Cluster expansion of a lattice gas on the NbO net: how to share the energy among clusters

The infinite NbO net consists of the integer points (x, y, z) with one or two odd coordinates, with metric R² = x² + y² + z². Each site has an occupation n = 0 or 1, and H = Σ V nᵢnⱼ + Σ W nᵢnⱼnₖ − Σ μ nᵢ, counting each pair once, with couplings labelled by symmetry class. W₁ acts on every image of the right triangle (1,0,0), (0,1,0), (1,1,0) (4 per site). W₂ acts on every image of the equilateral triangle (1,0,0), (0,1,0), (0,0,1) (8/3 per site).

class | R² | example | pairs per site
1 | 1 | (1,0,0) to (1,1,0) | 2
2 | 2 | (1,0,0) to (0,1,0) | 4
3 | 3 | (1,1,0) to (0,0,1) | 4

Bound the ground-state energy per site, E₀, for (V₁, V₂, V₃, W₁, W₂, μ) = (5, 2, 1, 1, 1, 27), (20, 3, 2, 2, 6, 51) and (−3, 1, 1, 1, 1, 14).

Lower bounds given as decimals are rounded down. Gaps come from the printed bounds.

With spatial averages θ = ⟨n⟩, P = ⟨nᵢnⱼ⟩ and T = ⟨nᵢnⱼnₖ⟩, the energy per site is E = 2V₁P₁ + 4V₂P₂ + 4V₃P₃ + 4W₁T₁ + (8/3)W₂T₂ − μθ. If a cluster's energy ε averages to E over its symmetry images, then E₀ ≥ min ε. Equal shares divide each coefficient by the number of such terms in the cluster. Optimized shares, from a linear program, move weight between terms that are congruent under the lattice's symmetries. Consistent marginals also allow differences of congruent products that are not in H, which average to zero too. Every bound is checked exactly on all states. The clusters need not be nested, and a site's letter also stands for its value.

sites | cluster | terms in θ, P₁, P₂, P₃, T₁, T₂ | states up to symmetry
6 | a (1,0,0), b (0,1,0), c (1,1,0), d (0,0,1), e (1,0,1), f (0,1,1) | 6, 6, 6, 3, 6, 2 | 13
9 | a (0,0,−1), b (1,0,−1), c (0,−1,0), d (1,−1,0), e (1,0,0), f (0,1,0), g (1,1,0), k (0,0,1), l (1,0,1) | 9, 8, 12, 8, 8, 4 | 110
10 | a (0,0,−1), b (1,0,−1), c (0,−1,0), d (1,−1,0), e (−1,0,0), f (1,0,0), g (0,1,0), k (1,1,0), l (0,0,1), m (1,0,1) | 10, 8, 16, 8, 8, 8 | 220
13 | a (1,0,0), b (0,1,0), c (1,1,0), d (2,1,0), e (1,2,0), f (0,0,1), g (1,0,1), k (2,0,1), l (0,1,1), m (2,1,1), o (0,2,1), p (1,2,1), r (2,2,1) | 13, 16, 20, 12, 20, 8 | 1236

The 6-site cluster can be checked by hand. The table below lists its states up to symmetry, with their sums of the terms in θ, P₁, P₂, P₃, T₁, T₂, and their energies.
For (5, 2, 1, 1, 1, 27), equal shares for (θ, P₁, P₂, P₃, T₁, T₂) are (−9/2, 5/3, 4/3, 4/3, 2/3, 4/3), which gives ε₁ ≥ −28/3.
For (20, 3, 2, 2, 6, 51), equal shares are (−17/2, 20/3, 2, 8/3, 4/3, 8), which gives ε₂ ≥ −15.
For (−3, 1, 1, 1, 1, 14), equal shares are (−7/3, −1, 2/3, 4/3, 2/3, 4/3), which gives ε₃ ≥ −25/3.

abcdef | sums of its terms | 6ε₁ | 6ε₂ | 3ε₃
000000 | 0, 0, 0, 0, 0, 0 | 0 | 0 | 0
000001 | 1, 0, 0, 0, 0, 0 | −27 | −51 | −7
000011 | 2, 0, 1, 0, 0, 0 | −46 | −90 | −12
000101 | 2, 1, 0, 0, 0, 0 | −44 | −62 | −17
000111 | 3, 2, 1, 0, 1, 0 | −49 | −53 | −23
001011 | 3, 0, 3, 0, 0, 1 | −49 | −69 | −11
001100 | 2, 0, 0, 1, 0, 0 | −46 | −86 | −10
001101 | 3, 1, 1, 1, 0, 0 | −55 | −85 | −18
001111 | 4, 2, 3, 1, 1, 1 | −44 | −16 | −18
010111 | 4, 3, 2, 1, 2, 0 | −46 | −28 | −25
011110 | 4, 2, 2, 2, 0, 0 | −56 | −68 | −22
011111 | 5, 4, 4, 2, 3, 1 | −27 | 57 | −21
111111 | 6, 6, 6, 3, 6, 2 | 10 | 198 | −16

For (5, 2, 1, 1, 1, 27), take vacancies only where x + z ≡ 0 mod 2 (3-site cell, space group I4/mmm). Its moments (θ, P₁, P₂, P₃, T₁, T₂) are (2/3, 1/3, 1/3, 2/3, 0, 0), so E₀ ≤ −28/3. The table gives a lowest state of each cluster under equal shares, and its lower bounds. Gaps, in brackets, are relative to the ordering energy (a uniformly random configuration’s energy minus this one’s), −43/6 + 28/3 = 13/6. An entry “same” repeats the bound to its left.

sites | lowest state | equal | optimized | marginals
6 | 011110 | −28/3 | same | same
9 | 011101101 | −65/6 (69%) | −85/9 (5.1%) | −28/3
10 | 0101100101 | −23/2 (100%) | −85/9 (5.1%) | −28/3
13 | 0101011100111 | −11.183 (85%) | −28/3 | same

So E₀ = −28/3. On 9 sites equal shares pick 011101101, which, averaged over the cluster's symmetries, gives ⟨e⟩ = 0 but ⟨b⟩ = 1, although these are congruent. On 9 sites optimized shares still allow 000111000 (2/9), 011011001 (1/3), 011101101 (2/9) and 101101110 (2/9), which give ⟨ade⟩ = 1/6 but ⟨abd⟩ = 1/9.

For (20, 3, 2, 2, 6, 51), take particles only at (0,1,0), (0,0,1), with periods (2,0,0), (0,2,0), (0,0,2) (6-site cell, space group P4/mmm). Its moments are (1/3, 0, 1/6, 0, 0, 0), so E₀ ≤ −15. Gaps, in brackets, are relative to the ordering energy, −15/2 + 15 = 15/2.

sites | lowest state | equal | optimized | marginals
6 | 000011 | −15 | same | same
9 | 010100101 | −56/3 (49%) | −109/7 (7.6%) | −15
10 | 0101100101 | −45/2 (100%) | −109/7 (7.6%) | −15
13 | 0101010100101 | −1374/65 (82%) | −15 | same

So E₀ = −15. On 9 sites equal shares pick 010100101, which gives ⟨ac⟩ = 0 but ⟨bd⟩ = 1. On 9 sites optimized shares still allow 000111000 (2/7), 001011000 (1/7), 010100110 (2/7), 011001001 (1/7) and 101101110 (1/7), which give ⟨abc⟩ = 1/14 but ⟨abd⟩ = 0.

For (−3, 1, 1, 1, 1, 14), take vacancies only at (0,0,1), (0,1,1), with periods (2,0,0), (0,2,0), (0,0,2) (6-site cell, space group P4₂/mmc). Its moments are (2/3, 1/2, 1/3, 1/3, 1/3, 0), so E₀ ≤ −25/3. Gaps, in brackets, are relative to the ordering energy, −17/3 + 25/3 = 8/3. Consistent marginals gain nothing over optimized shares on these clusters.

sites | lowest state | equal | optimized
6 | 010111 | −25/3 | same
9 | 001111100 | −82/9 (29%) | −25/3
10 | 0011111100 | −47/5 (40%) | −25/3
13 | 0000011111111 | −651/65 (63%) | −25/3

So E₀ = −25/3. On 9 sites equal shares pick 001111100, which gives ⟨bde⟩ = 0 but ⟨abe⟩ = 1/2.

The linear programs for the two largest clusters took 0.1 s on 10 sites and 0.8 s on 13 sites.